A Landau-level droplet of six spin-polarized fermions at L = 27 with Gaussian repulsion: bounds from smaller clusters

Six spin-polarized fermions in the plane are restricted to one Landau level, with orbitals of angular momentum 0, 1, 2, … and total angular momentum L = 27, which leaves 58 states. A pair of relative angular momentum m (odd) has the energy V_m = (1/2)^m, as for a Gaussian potential in the lowest level. Bound the least interaction energy E.

Bounds are rounded outwards (lower ones down, upper ones up), the certificate's constant down, and the first term of each S(x) up. Gaps come from the printed numbers.

The energy is Σ V_m n_m, where n_m ≥ 0 is the mean number of pairs with that m, so conditions on the n_m bound it from below. The m of the 15 pairs sum to 6/2 times the part of L that isn't in the centre of mass, so Σ m n_m ≤ 6·27/2 = 81, a mean m ≤ 27/5. The optimum, on the convex hull of V_m, is n₅ = 12 and n₇ = 3, with V₅ = 1/32 and V₇ = 1/128, so E ≥ 12·(1/32) + 3·(1/128) → 0.39.

The guiding-centre structure factor at wave number √x is a mean square. Averaged over directions, that says S(x) = 3 exp(x/2) + Σ n_m L_m(x) ≥ 0, with Laguerre's L_m. With the first term rounded up, that optimum has S(0.6) ≈ 4.05 + 12·(−0.534) + 3·(−0.504) ≈ −3.9. Imposing it at 19 points up to x = 5 gives 1.28, at n₃ ≈ 10.24, n₅ ≈ 0.0382, n₉ ≈ 0.918 and n₁₁ ≈ 3.80 (rounded afterwards). The rounded certificate is V_m ≥ 0.3104 − 0.0296 m + 0.228 L_m(0.7) + 0.000938 L_m(0.8) for m = 1, 3, …, 27, so E ≥ 15·0.3104 − 0.0296·81 − 0.228·4.26 − 0.000938·4.48 ≥ 1.28.

Clusters give another bound. Let e_k(M) be the least energy of k particles with angular momentum M. Any k of the six have the same energy per pair as the whole, and a mean internal M ≤ 27(k − 1)/5, so the lower convex hull of e_k over all M ≤ 27 bounds that energy. Only M near the mean are listed, but the hull also takes in the others, bounded by diagonalization or by the hull for k − 1.
k = 3, mean M ≤ 54/5: for M = 6 to 15, e₃ ≥ 0.5332, 0.5332, 0.531, 0.2111, 0.2111, 0.2111, 0.0885, 0.0885, 0.0885, 0.0354. The hull rests on M = 9 and 12, so E ≥ (15/3)·[(2/5)·0.2111 + (3/5)·0.0885] ≥ 0.68.
k = 4, mean M ≤ 81/5: for M = 12 to 21, e₄ ≥ 0.9858, 0.9373, 0.6183, 0.6183, 0.6068, 0.592, 0.3196, 0.3196, 0.3109, 0.2966. The hull rests on M = 14 and 18, so E ≥ (15/6)·[(9/20)·0.6183 + (11/20)·0.3196] ≥ 1.13.
k = 5, mean M ≤ 108/5: for M = 17 to 26, e₅ ≥ 1.7622, 1.4661, 1.4661, 1.2033, 1.2033, 1.0377, 1.0377, 1.0081, 0.7468, 0.7468. The hull rests on M = 20 and 25, so E ≥ (15/10)·[(17/25)·1.2033 + (8/25)·0.7468] ≥ 1.58.

From above, the best single configuration, in the orbitals 2, 3, 4, 5, 6, 7, has n₁, n₃, …, n₁₅ ≈ 3.37, 2.56, 2.72, 2.81, 2.02, 1.10, 0.42, 0 and, from all its unrounded n_m, E ≤ 2.12. Diagonalization gives 2.56, 4.19, 2.65, 2.17, 1.57, 0.92, 0.51, 0.29 and E ≤ 1.91.
bound | largest matrix | E ≥ | gap/1.91 | time
pairs | 1 | 0.39 | 80% | –
pairs and S(x) | 1 | 1.28 | 33% | 6 ms
k = 3 | 19 | 0.68 | 64% | 10 ms
k = 4 | 54 | 1.13 | 41% | 10 ms
k = 5 | 119 | 1.58 | 17% | 20 ms

For L = 24 to 29, the best of these methods, rerun at each L, put E in [1.96, 2.37], [1.80, 2.09], [1.69, 2.09], [1.58, 1.91], [1.47, 1.91], [1.36, 1.77].